A Landau-level droplet of nine spin-polarized fermions at L = 69 with second-level Coulomb repulsion: bounds from smaller clusters

Nine spin-polarized fermions in the plane are restricted to one Landau level, with orbitals of angular momentum 0, 1, 2, … and total angular momentum L = 69, which leaves 4,904 states. A pair of relative angular momentum m (odd) has the energy V_m = [(2m − 1)!!/(2m)!!] (8m − 3)(8m − 11)/[16(2m − 1)(2m − 3)], which is 1/r in the n = 1 level, scaled. Bound the least interaction energy E.

Bounds are rounded outwards (lower ones down, upper ones up), the certificate's constant down, and the first term of each S(x) up. Gaps come from the printed numbers.

The energy is Σ V_m n_m, where n_m ≥ 0 is the mean number of pairs with that m, so conditions on the n_m bound it from below. The m of the 36 pairs sum to 9/2 times the part of L that isn't in the centre of mass, so Σ m n_m ≤ 9·69/2 = 310.5, a mean m ≤ 69/8. The optimum, on the convex hull of V_m, is n₇ = 6.75 and n₉ = 29.25, with V₇ ≈ 0.21835 and V₉ ≈ 0.19133, so E ≥ 6.75·0.21835 + 29.25·0.19133 → 7.07.

The guiding-centre structure factor at wave number √x is a mean square. Averaged over directions, that says S(x) = 4.5 exp(x/2) + Σ n_m L_m(x) ≥ 0, with Laguerre's L_m. With the first term rounded up, that optimum has S(0.4) ≈ 5.5 + 6.75·(−0.458) + 29.25·(−0.492) ≈ −12.0. Imposing it at 19 points up to x = 5 gives 8.65, at n₁ ≈ 3.33, n₃ ≈ 0.782, n₅ ≈ 18.84, n₉ ≈ 0.712, n₁₁ ≈ 2.06, n₁₇ ≈ 6.77 and n₁₉ ≈ 3.50 (rounded afterwards). The rounded certificate is V_m ≥ 0.3951 − 0.0144 m + 0.15 L_m(0.4) + 0.0155 L_m(0.5) + 0.00857 L_m(1) + 0.00181 L_m(4) + 0.00109 L_m(5) for m = 1, 3, …, 69, so E ≥ 36·0.3951 − 0.0144·310.5 − 0.15·5.5 − 0.0155·5.78 − 0.00857·7.42 − 0.00181·33.26 − 0.00109·54.83 ≥ 8.65.

Clusters give another bound. Let e_k(M) be the least energy of k particles with angular momentum M. Any k of the nine have the same energy per pair as the whole, and a mean internal M ≤ 69(k − 1)/8, so the lower convex hull of e_k over all M ≤ 69 bounds that energy. Only M near the mean are listed, but the hull also takes in the others, bounded by diagonalization or by the hull for k − 1.
k = 3, mean M ≤ 69/4: for M = 13 to 22, e₃ ≥ 0.7437, 0.7316, 0.6518, 0.6518, 0.6419, 0.5885, 0.5885, 0.5809, 0.5409, 0.5409. The hull rests on M = 15 and 18, so E ≥ (36/3)·[(1/4)·0.6518 + (3/4)·0.5885] ≥ 7.25.
k = 4, mean M ≤ 207/8: for M = 21 to 30, e₄ ≥ 1.5102, 1.4134, 1.4134, 1.388, 1.3693, 1.2803, 1.2803, 1.2626, 1.2495, 1.1779. The hull rests on M = 22 and 26, so E ≥ (36/6)·[(1/32)·1.4134 + (31/32)·1.2803] ≥ 7.70.

From above, the best single configuration, in the orbitals 1, 5, 6, 7, 8, 9, 10, 11, 12, has n₁, n₃, …, n₁₅ ≈ 5.77, 4.91, 4.01, 3.98, 3.53, 2.97, 2.97, 2.93 and, from all its unrounded n_m, E ≤ 9.11. Diagonalization gives 4.96, 4.73, 5.06, 4.43, 3.47, 2.99, 2.81, 2.54 and E ≤ 8.96.
bound | largest matrix | E ≥ | gap/8.96 | time
pairs | 1 | 7.07 | 21% | –
pairs and S(x) | 1 | 8.65 | 3.5% | 50 ms
k = 3 | 40 | 7.25 | 19% | 10 ms
k = 4 | 297 | 7.70 | 14% | 0.1 s

For L = 66 to 71, the best of these methods, rerun at each L, put E in [8.86, 9.14], [8.79, 9.09], [8.72, 9.01], [8.65, 8.96], [8.59, 8.90], [8.53, 8.84].